Lowest level of a nonomino with repulsive, free and hard walls

· A · ·
· B C D
E F G H
I · · ·

In the union of these 9 unit squares, a particle has the energy ∫|∇ψ|² + ∮αψ², so that ∂ψ/∂n + αψ = 0 on the boundary. Here α = ∞ (hard, ψ = 0) along the bottom of FGH; α = 0 (free, or Neumann) along the right of A; and α = 2 on every other wall. Bound the lowest eigenvalue λ, in the continuum. Also bound s = ∫ψ² over the walls with α = 2, for the normalized ground state.

Bounds are rounded outwards (lower ones down, upper ones up). Gaps and the bounds on s come from the printed numbers.

Along a straight run of squares, the energy per unit probability is at least the lowest level of an interval with the same length and end coefficients.

direction | runs | length | α at the ends | level ≥
along x | A | 1 | 0, 2 | 1.159
along x | BCD | 3 | 2, 2 | 0.631
along x | EFGH | 4 | 2, 2 | 0.399
along x | I | 1 | 2, 2 | 2.960
along y | ABF | 3 | 2, ∞ | 0.819
along y | CG, DH | 2 | 2, ∞ | 1.651
along y | EI | 2 | 2, 2 | 1.159

No square's two runs are cheaper than F's, so slicing gives λ ≥ 1.218.

From above, try a piecewise bilinear ψ with these corner values:

 ·  3  7  ·  ·
 ·  8 14  8  3
 0  6 17 15  6
 1  0  0  0  0
 0  0  ·  ·  ·

Summed over A to I, ∫|∇ψ|² = (370 + 460 + 262 + 460 + 124 + 1096 + 1546 + 864 + 4)/6 = 2593/3 and ∫ψ² = (2488 + 4780 + 6688 + 2530 + 160 + 1708 + 3076 + 1404 + 4)/36 = 11419/18. The integral of ψ² is 310 where α = 2. So λ ≤ 26718/11419 ≤ 2.340.

Hersch's method gives each shared edge its own number p, and adds p∫ψ² over that edge to the energy on one side and −p∫ψ² on the other, which changes nothing in total. Each square then separates into intervals with these Robin coefficients at their ends (α at walls), and λ is at least the lowest square's level. The table gives each interval's two coefficients and its ground state, with rounded constants and coordinates measured within the square, and adds up the exact levels, each rounded down.

square | x ends: ground state | y ends: ground state | level ≥
A | (2, 0): cos(1.08(1−x)) | (−0.22, 2): sin(0.907(1−y) + 0.43) | 1.159 + 0.822 = 1.981
B | (2, 0.17): sin(1.18x + 0.53) | (0.41, 0.22): cos(0.769y − 0.49) | 1.393 + 0.590 = 1.983
C | (−0.17, 0.49): cos(0.462x + 0.35) | (0.49, 2): cos(1.33y − 0.35) | 0.213 + 1.780 = 1.993
D | (−0.49, 2): sin(0.591(1−x) + 0.29) | (0.37, 2): sin(1.28(1−y) + 0.57) | 0.349 + 1.643 = 1.992
E | (2, −0.83): sinh(0.596x + 0.31) | (1.08, 2): cos(1.53y − 0.61) | −0.355 + 2.345 = 1.990
F | (0.83, −0.17): cos(0.650x − 0.91) | (∞, −0.41): sin(1.26y) | 0.423 + 1.575 = 1.998
G | (0.17, 0.5): cos(0.783x − 0.21) | (∞, −0.49): sin(1.18y) | 0.612 + 1.382 = 1.994
H | (−0.5, 2): sin(0.575(1−x) + 0.28) | (∞, −0.37): sin(1.29y) | 0.330 + 1.668 = 1.998
I | (2, 2): cos(1.72x − 0.86) | (2, −1.08): sinh(0.981y + 0.54) | 2.960 − 0.963 = 1.997

Hence λ ≥ 1.981, set by A. Subdividing tightens this. Each row below uses the optimal p on its grid for the lower bound, and Rayleigh–Ritz with piecewise biquadratic functions for the upper one. Graded parts grow as 1:3:5:… from both ends.

parts per side | numbers p | functions | lower | upper | gap/upper | time
1 | 10 | 46 | 1.990 | 2.053 | 3.1% | 8 ms
2 equal | 56 | 164 | 2.016 | 2.044 | 1.4% | 20 ms
4 graded | 256 | 616 | 2.0302 | 2.0394 | 0.45% | 30 ms
8 graded | 1088 | 2384 | 2.0352 | 2.0383 | 0.15% | 0.1 s
16 graded | 4480 | 9376 | 2.03695 | 2.03794 | 0.049% | 0.5 s

If α = 2 is changed to β, the old ground state shows that the new level is at most 2.03794 + (β − 2)s.

β | lower | upper | hence
1 | 1.5192 | 1.5210 | s ≤ 0.519
1.8 | 1.9573 | 1.9589 | s ≤ 0.404
2.2 | 2.1072 | 2.1089 | s ≥ 0.346
3 | 2.3281 | 2.3298 | s ≥ 0.290

The best biquadratic trial state has s = 0.374, with 41.7% along the top of CD, 33.0% along the left of AB, 10.5% along the top of A, 10.4% along the right of DH and 4.4% along the other four.